Two-electron density-matrix bounds for MgH₂⁻ with H1–Mg–H2 at 150°, (5e, 6o)

The model geometry is C2v, with these bond lengths in Å: each Mg–H 1.81. Angle: H1–Mg–H2 119°. From there the angle H1–Mg–H2 is set to 150°. H is the Coulomb Hamiltonian of 5 electrons in the 6 natural orbitals of a ²A₁ CASSCF/def2-SVP solution, with 5 inner orbitals (3 a₁, 1 b₁, 1 b₂) kept full. This finite model is defined by its integrals in double precision, and its lower bounds say nothing about the continuum.

Orbitals (C2v labels; main atomic weights):
1 (a₁): σ(Mg–H); H 1s 60%, Mg 3s 39%
2 (b₂): σ(Mg–H); H 1s 87%, Mg 3p 12%
3 (a₁): on Mg; Mg 3p 56%, Mg 3s 27%
4 (a₁): σ*(Mg–H); Mg 3p 32%, Mg 3s 30%, H 1s 30%
5 (b₂): σ*(Mg–H); Mg 3p 75%, H 1s 13%, non-valence 12%
6 (b₁): Mg 3pπ

The determinant Φ with occupations |221000⟩ and unpaired spins up lies at −200.6315 hartree. E is H's lowest doublet eigenvalue, in millihartree (mEh) from there, and −E will be called the correlation energy. How closely does each positivity condition bound E, and what does it forbid?

Energy bounds are rounded outwards (lower ones down, upper ones up). The gaps and percentages that follow come from the printed numbers, and are rounded down where marked ≥.

⟨H⟩ is linear in the one- and two-electron density matrices (the moments), so its minimum under conditions that every state obeys is a lower bound, here certified in interval arithmetic. The minimizing moments are called the optimum. With annihilators a, occupations n = a†a and their total N, ⟨B†B⟩ ≥ 0 for any linear combination B of monomials aa (D), a†a† (Q) or a†a (G). For aaa (T1) or a†aa (T2), the three-electron terms cancel in ⟨B†B + BB†⟩ ≥ 0. With S_z = S = 1/2, the sum rules are ⟨X(N↑ − 3)⟩ = ⟨X(N↓ − 2)⟩ = ⟨XS₊⟩ = 0 for X = 1 or a†a. They fix 3 ↑↑, 6 ↑↓ and 1 ↓↓ electron pairs, and 3, 12 and 6 hole pairs. The 314 distinct moments fill blocks of these sizes.
operators | A₁ | A₂ | B₁ | B₂
D, Q, ΔS_z = 0 | 14 | 4 | 6 | 12
D, Q, ΔS_z = ±1 | 4 | 2 | 3 | 6
G, ΔS_z = 0 | 28 | 8 | 12 | 24
G, ΔS_z = ±1 | 14 | 4 | 6 | 12
T1, ΔS_z = ±1/2 | 27 | 18 | 17 | 28
T1, ΔS_z = ±3/2 | 4 | 6 | 4 | 6
T2, ΔS_z = ±1/2 | 99 | 54 | 57 | 96
T2, ΔS_z = ±3/2 | 27 | 18 | 17 | 28

H couples Φ by V = 114 mEh to a function with occupations |111110⟩ that lies Δ = 1474 above it, so those two alone reach about Δ/2 − √(V² + Δ²/4) = −8.8. Full CI (59 ²A₁ functions) gives a state Ψ with the leading weights |221000⟩ 0.964, |111110⟩ 0.012, |201200⟩ 0.0064, |021200⟩ 0.0041, |120002⟩ 0.0031, |201020⟩ 0.0025 and occupations 1.969, 1.965, 0.997, 0.038, 0.023, 0.009. Ψ proves E ≤ −33.3704 and is numerically exact, so a lower bound's gap to that is its own slack. Among cheaper upper bounds, CISD (27 functions) gives −32.62, CISDT (48 functions) gives −32.85 and CISDTQ (58 functions) gives −33.3654, with excitations counted by orbital occupations.

In the ladder, Pauli caps each spin orbital at one electron. An eigenvalue is the least value of a condition's mean square over B with coefficients of norm 1, and the last column has those below −10⁻⁵ of the next two conditions, at each optimum.
conditions | E ≥ | gap | gap over −E | seconds | eigenvalues
D | −1404 | 1370.6296 | 4107% | 0.04 | Q −1.5, G −3.8
D+Pauli | −863 | 829.6296 | 2486% | 0.04 | Q −1.0, G −2.3
DQ | −47.40 | 14.0296 | 42% | 0.05 | G −0.043, T1 −0.043
DG | −34.942 | 1.5716 | 4.7% | 0.08 | Q −0.0067, T1 −0.0079
DQG | −34.485 | 1.1146 | 3.3% | 0.1 | T1 −0.0044, T2 −0.0095
DQG+T1 | −33.596 | 0.2256 | 0.68% | 0.2 | T2 −0.0018
DQG+T2 | −33.3761 | 0.0057 | 0.017% | 0.8 | –
DQG+T1+T2 | −33.3749 | 0.0045 | 0.013% | 0.9 | –

D alone lets orbital 2 [σ(Mg–H)] hold 2.38 electrons, and Pauli closes 39% of the D gap.

The D+Pauli optimum violates Q, for example on orbitals 1, 2 [σ(Mg–H)]. Take B₁ = a†₂↑a†₂↓ and B₂ = a†₁↑a†₁↓.
rounded mean of | Ψ | D+Pauli
B₁†B₁ = (1−n₂↑)(1−n₂↓) = 1 − n₂↑ − n₂↓ + n₂↑n₂↓ | 0.011 | 0.459
B₂†B₂ = (1−n₁↑)(1−n₁↓) = 1 − n₁↑ − n₁↓ + n₁↑n₁↓ | 0.007 | 0.366
B₁†B₂ = a₂↓a₂↑a†₁↑a†₁↓ = a†₁↑a†₁↓a₂↓a₂↑ | 0.008 | −1.264
In the last column the cross term's size exceeds the Cauchy–Schwarz limit √(0.459×0.366) = 0.410. For B = B₁ + B₂, ⟨B†B⟩ = 0.459 + 0.366 − 2×1.264 = −1.703, against 0.034 in Ψ. In all, Q closes 98% of the D+Pauli gap. Imposing this 2×2 block alone gives E ≥ −678, or 23% of the gain from Q. All of Q on these 2 orbitals gives E ≥ −448, or 51% of that gain.

The DQ optimum violates G, for example on orbital 6 [Mg 3pπ]. For B = a†₆↑a₆↓, B†B = (1−n₆↑)n₆↓ = n₆↓ − n₆↑n₆↓ has the rounded mean 0.000 in Ψ, but −0.017 in that optimum. In all, G closes 92% of the DQ gap. Imposing this inequality alone gives E ≥ −45.14, or 17% of the gain from G.

The DG optimum violates Q, for example on orbitals 1, 2 [σ(Mg–H)], 3 [on Mg] and 4, 5 [σ*(Mg–H)]. Take B₁ = a†₂↑a†₃↓, B₂ = a†₁↑a†₅↓, B₃ = a†₂↓a†₃↑ and B₄ = a†₂↑a†₄↓.
rounded mean of | Ψ | DG
B₁†B₁ = (1−n₂↑)(1−n₃↓) = 1 − n₂↑ − n₃↓ + n₂↑n₃↓ | 0.0152 | 0.0147
B₂†B₂ = (1−n₁↑)(1−n₅↓) = 1 − n₁↑ − n₅↓ + n₁↑n₅↓ | 0.0088 | 0.0092
B₃†B₃ = (1−n₂↓)(1−n₃↑) = 1 − n₂↓ − n₃↑ + n₂↓n₃↑ | 0.0014 | 0.0079
B₄†B₄ = (1−n₂↑)(1−n₄↓) = 1 − n₂↑ − n₄↓ + n₂↑n₄↓ | 0.0074 | 0.0068
B₁†B₂ = a₃↓a₂↑a†₁↑a†₅↓ = a†₁↑a†₅↓a₃↓a₂↑ | 0.0019 | 0.0014
B₁†B₃ = a₃↓a₂↑a†₂↓a†₃↑ = a†₂↓a†₃↑a₃↓a₂↑ | 0.0000 | −0.0015
B₁†B₄ = −(1 − n₂↑)a†₄↓a₃↓ | 0.0042 | 0.0049
B₂†B₃ = a₅↓a₁↑a†₂↓a†₃↑ = a†₂↓a†₃↑a₅↓a₁↑ | 0.0001 | 0.0015
B₂†B₄ = a₅↓a₁↑a†₂↑a†₄↓ = a†₂↑a†₄↓a₅↓a₁↑ | −0.0062 | −0.0056
B₃†B₄ = a₃↑a₂↓a†₂↑a†₄↓ = a†₂↑a†₄↓a₃↑a₂↓ | 0.0000 | 0.0036
For B = B₁ − B₂ + B₃ − 2B₄, the last column gives ⟨B†B⟩ = 0.0147 + 0.0092 + 0.0079 + 4×0.0068 − 2×0.0014 − 2×0.0015 − 4×0.0049 − 2×0.0015 − 4×0.0056 − 4×0.0036 = −0.0062, against 0.0094 in Ψ. In all, Q closes 29% of the DG gap. Imposing this 4×4 block alone gives E ≥ −34.932, or 2.2% of the gain from Q. All of Q on these 5 orbitals gives E ≥ −34.798, or 32% of that gain.

The DQG optimum violates T1, for example on orbitals 2 [σ(Mg–H)] and 4, 5 [σ*(Mg–H)]. For B = a₅↑a₄↑a₂↑ (braces are anticommutators), {B†, B} = n₂↑n₄↑n₅↑ + (1−n₂↑)(1−n₄↑)(1−n₅↑) = 1 − n₂↑ − n₄↑ − n₅↑ + n₂↑n₄↑ + n₂↑n₅↑ + n₄↑n₅↑ has the rounded mean 0.0000 in Ψ, but −0.0015 in that optimum. In all, T1 closes 80% of the DQG gap. Imposing this inequality alone gives E ≥ −34.449, or 4.0% of the gain from T1. All of T1 on these 3 orbitals gives E ≥ −34.449, or 4.0% of that gain.

The DQG optimum violates T2, for example on orbitals 1 [σ(Mg–H)], 3 [on Mg], 4 [σ*(Mg–H)] and 6 [Mg 3pπ]. Take B₁ = a†₄↓a₆↓a₁↑ and B₂ = a†₄↓a₆↓a₃↑.
rounded mean of | Ψ | DQG
{B₁†, B₁} = n₁↑(1−n₄↓)n₆↓ + (1−n₁↑)n₄↓(1−n₆↓) = n₄↓ − n₁↑n₄↓ + n₁↑n₆↓ − n₄↓n₆↓ | 0.0104 | 0.0059
{B₂†, B₂} = n₃↑(1−n₄↓)n₆↓ + (1−n₃↑)n₄↓(1−n₆↓) | 0.0025 | 0.0006
{B₁†, B₂} = [(1−n₄↓)n₆↓ − n₄↓(1−n₆↓)]a†₁↑a₃↑ = −(n₄↓ − n₆↓)a†₁↑a₃↑ | −0.0051 | −0.0047
For B = B₁ + B₂, the last column gives ⟨B†B + BB†⟩ = 0.0059 + 0.0006 − 2×0.0047 = −0.0029, against 0.0027 in Ψ. In all, T2 closes 99.5% of the DQG gap. Imposing this 2×2 block alone gives E ≥ −34.437, or 4.3% of the gain from T2. All of T2 on these 4 orbitals gives E ≥ −34.045, or 40% of that gain.

The DQG+T1 optimum violates T2, for example on orbitals 3 [on Mg] and 4, 5 [σ*(Mg–H)]. Take B₁ = a†₅↑a₅↓a₃↓ and B₂ = a†₅↑a₅↓a₄↓.
rounded mean of | Ψ | DQG+T1
{B₁†, B₁} = n₃↓(1−n₅↑)n₅↓ + (1−n₃↓)n₅↑(1−n₅↓) = n₅↑ − n₃↓n₅↑ + n₃↓n₅↓ − n₅↑n₅↓ | 0.00681 | 0.00671
{B₂†, B₂} = n₄↓(1−n₅↑)n₅↓ + (1−n₄↓)n₅↑(1−n₅↓) | 0.00108 | 0.00066
{B₁†, B₂} = [(1−n₅↑)n₅↓ − n₅↑(1−n₅↓)]a†₃↓a₄↓ = −(n₅↑ − n₅↓)a†₃↓a₄↓ | 0.00249 | 0.00255
In the last column the cross term's size exceeds the Cauchy–Schwarz limit √(0.00671×0.00066) = 0.00210. For B = B₁ − 2B₂, ⟨B†B + BB†⟩ = 0.00671 + 4×0.00066 − 4×0.00255 = −0.00085, against 0.00117 in Ψ. In all, T2 closes 98% of the DQG+T1 gap. Imposing this 2×2 block alone gives E ≥ −33.591, or 2.3% of the gain from T2. All of T2 on these 3 orbitals gives E ≥ −33.590, or 2.7% of that gain.

The optima's moments, here and above, are uncertified. In this selection, n with no arrow counts both spins, and S is an orbital's spin.
rounded mean of | Ψ | DQG+T1+T2 | DQG+T1 | DQG | DQ
n₁ | 1.969 | 1.969 | 1.969 | 1.969 | 1.956
n₂ | 1.965 | 1.965 | 1.963 | 1.961 | 1.952
n₃ | 0.997 | 0.997 | 0.996 | 0.993 | 0.979
n₄ | 0.038 | 0.038 | 0.039 | 0.040 | 0.045
n₅ | 0.023 | 0.023 | 0.023 | 0.023 | 0.025
n₆ | 0.009 | 0.009 | 0.010 | 0.015 | 0.043
a†₄↑a†₄↓a₂↓a₂↑ | −0.079 | −0.079 | −0.079 | −0.082 | −0.108
a†₄↑a†₄↓a₁↓a₁↑ | −0.064 | −0.064 | −0.065 | −0.068 | −0.080
a†₅↑a†₅↓a₂↓a₂↑ | −0.050 | −0.050 | −0.051 | −0.050 | −0.069
S₄·S₅ | −0.010 | −0.010 | −0.010 | −0.009 | −0.010
S₁·S₂ | −0.010 | −0.010 | −0.009 | −0.006 | −0.005

So −33.3749 ≤ E ≤ −33.3704. CISD provably holds at least 32.62/34.485 ≥ 94.5% of the correlation energy by DQG, and 32.62/33.3749 ≥ 97.7% by DQG+T1+T2.